The second electron miniband of a CdZnSe/ZnSe superlattice with eight layers in 19.2 nm

At zero in-plane momentum, an electron's envelope u(z) has H = −(d/dz) p (d/dz) + V, with p = (38.1/m) meV nm² for a relative mass m. These model layers repeat without end:

layer | material | d (nm) | V (meV) | m
1 | ZnSe | 1.2 | 250 | 0.16
2 | Cd0.3Zn0.7Se | 4 | 0 | 0.14
3 | Cd0.15Zn0.85Se | 1.5 | 120 | 0.15
4 | ZnSe | 2 | 250 | 0.16
5 | Cd0.3Zn0.7Se | 3.5 | 0 | 0.14
6 | ZnSe | 1.5 | 250 | 0.16
7 | Cd0.3Zn0.7Se | 4 | 0 | 0.14
8 | Cd0.15Zn0.85Se | 1.5 | 120 | 0.15

Enclose miniband 2 for all Bloch vectors, in meV.

All bounds are rounded outwards (lower ones down, upper ones up). Widths, gaps and percentages come from the printed bounds.

A free (Neumann) cut lets u jump, so it can only lower the levels. A hard (Dirichlet) one forces u = 0, and can only raise them. Neither leaves any dependence on the Bloch vector. Cutting all eight interfaces leaves boxes with levels V + p(jπ/d)², from j = 0 if free and j = 1 if hard. Here p ≈ 238.125, 272.14, 254.0, 238.125, 272.14, 238.125, 272.14, 254.0 and pπ²/d² ≈ 1632, 167.9, 1114, 587.5, 219.3, 1045, 167.9, 1114. Rounded outwards, the free levels start 0, 0, 0 and the hard ones 168, 168, 220.

Cutting through the middles of layers 1, 4 and 6 leaves three wells.

between layers | lowest free levels ≥ | lowest hard levels ≤
1 and 4 | 47.1, 176.6 | 71.6, 264.0
4 and 6 | 59.9 | 104.1
6 and 1 | 48.6, 174.0 | 70.8, 268.7

Sorted, these put miniband 2 in [48.6, 71.6] and miniband 3 above 59.9, which doesn't separate them.

Each level is certified by a count. A layer's solution with end values u and w gives ⟨H − E⟩ = a(u² + w²) − 2buw, where q = √(|E − V|/p), a = pq cot qd and b = pq/sin qd (hyperbolic if E < V). Adding these forms gives an exact Schur complement, a cyclic matrix in which neighbouring interfaces couple by −b (the last by +b if u is antiperiodic). So the levels below E number Σ ⌊qd/π⌋, over layers with E > V, plus that matrix's negative pivots (Wittrick–Williams).

By Floquet theory the bottom of miniband 2 is the second antiperiodic level. At E = 59.8, with p and q unrounded in the later columns:

layer | E − V | q | qd | a | b
1 | −190.2 | 0.8937 | 1.072 | 269.26 | 164.95
2 | 59.8 | 0.4688 | 1.875 | −40.06 | 133.71
3 | −60.2 | 0.4868 | 0.730 | 198.41 | 155.17
4 | −190.2 | 0.8937 | 1.787 | 225.09 | 73.30
5 | 59.8 | 0.4688 | 1.641 | −8.93 | 127.88
6 | −190.2 | 0.8937 | 1.341 | 244.11 | 119.57
7 | 59.8 | 0.4688 | 1.875 | −40.06 | 133.71
8 | −60.2 | 0.4868 | 0.730 | 198.41 | 155.17

From the interface before layer 1, the diagonal is 467.67, 229.20, 158.35, 423.50, 216.16, 235.18, 204.05, 158.35 and the corner entry 155.17. These rounded entries have pivots 468, 171, 53.8, −23.9, 441, 198, 132, 3.6, of the same signs as the exact ones, so the count is 0 + 1 = 1 and the bottom is above 59.8.

The top of miniband 2 is the second periodic level. At E = 63:

layer | E − V | q | qd | a | b
1 | −187 | 0.8862 | 1.063 | 268.14 | 165.44
2 | 63 | 0.4811 | 1.925 | −48.36 | 139.58
3 | −57 | 0.4737 | 0.711 | 196.92 | 155.88
4 | −187 | 0.8862 | 1.772 | 223.57 | 73.85
5 | 63 | 0.4811 | 1.684 | −14.89 | 131.78
6 | −187 | 0.8862 | 1.329 | 242.81 | 120.12
7 | 63 | 0.4811 | 1.925 | −48.36 | 139.58
8 | −57 | 0.4737 | 0.711 | 196.92 | 155.88

From the interface before layer 1, the diagonal is 465.06, 219.78, 148.56, 420.49, 208.68, 227.92, 194.45, 148.56 and the corner entry −155.88. These rounded entries have pivots 465, 161, 27.5, −463, 220, 149, 97.7, −3.6, of the same signs as the exact ones, so the count is 0 + 2 = 2 and the top is below 63.

Bisecting on the same count gives the levels for each choice of cut:

cut at | bottom ≥ | top ≤ | excess over the last row's width | time
every interface | 0 | 168 | 5355% | –
every barrier | 48.6 | 71.6 | 647% | 0.4 s
middle of layer 1 only | 53.0 | 69.1 | 423% | 0.1 s on average
middle of layer 2 only | 52.9 | 82.4 | 858% | –
middle of layer 3 only | 55.9 | 75.9 | 549% | –
middle of layer 4 only | 59.83 | 63.07 | 5.2% | –
middle of layer 5 only | 59.66 | 64.02 | 42% | –
middle of layer 6 only | 59.8 | 70.4 | 244% | –
middle of layer 7 only | 56.5 | 77.7 | 588% | –
middle of layer 8 only | 56.54 | 66.22 | 214% | –
no cut | 59.84 | 62.92 | – | 0.1 s

The free cut in layer 1 loses about 6.8 at the bottom. Adding γu² just after it and subtracting γu² just before it changes nothing in the uncut crystal, but makes the bound 57.30 at γ = 160, 59.84 at γ = 310 and 58.14 at γ = 630 meV nm. These γ are chosen from the uncut crystal's edge state, as about half, once and twice its p(du/dz)/u ≈ 313 there.

With no cut, the bottom is also at most 59.85 and the top at least 62.91, so the width lies in [3.06, 3.08]. Miniband 1 ends in [52.47, 52.48], so the gap below lies in [7.36, 7.38]. Miniband 3 starts in [82.38, 82.39], so the gap above lies in [19.46, 19.48].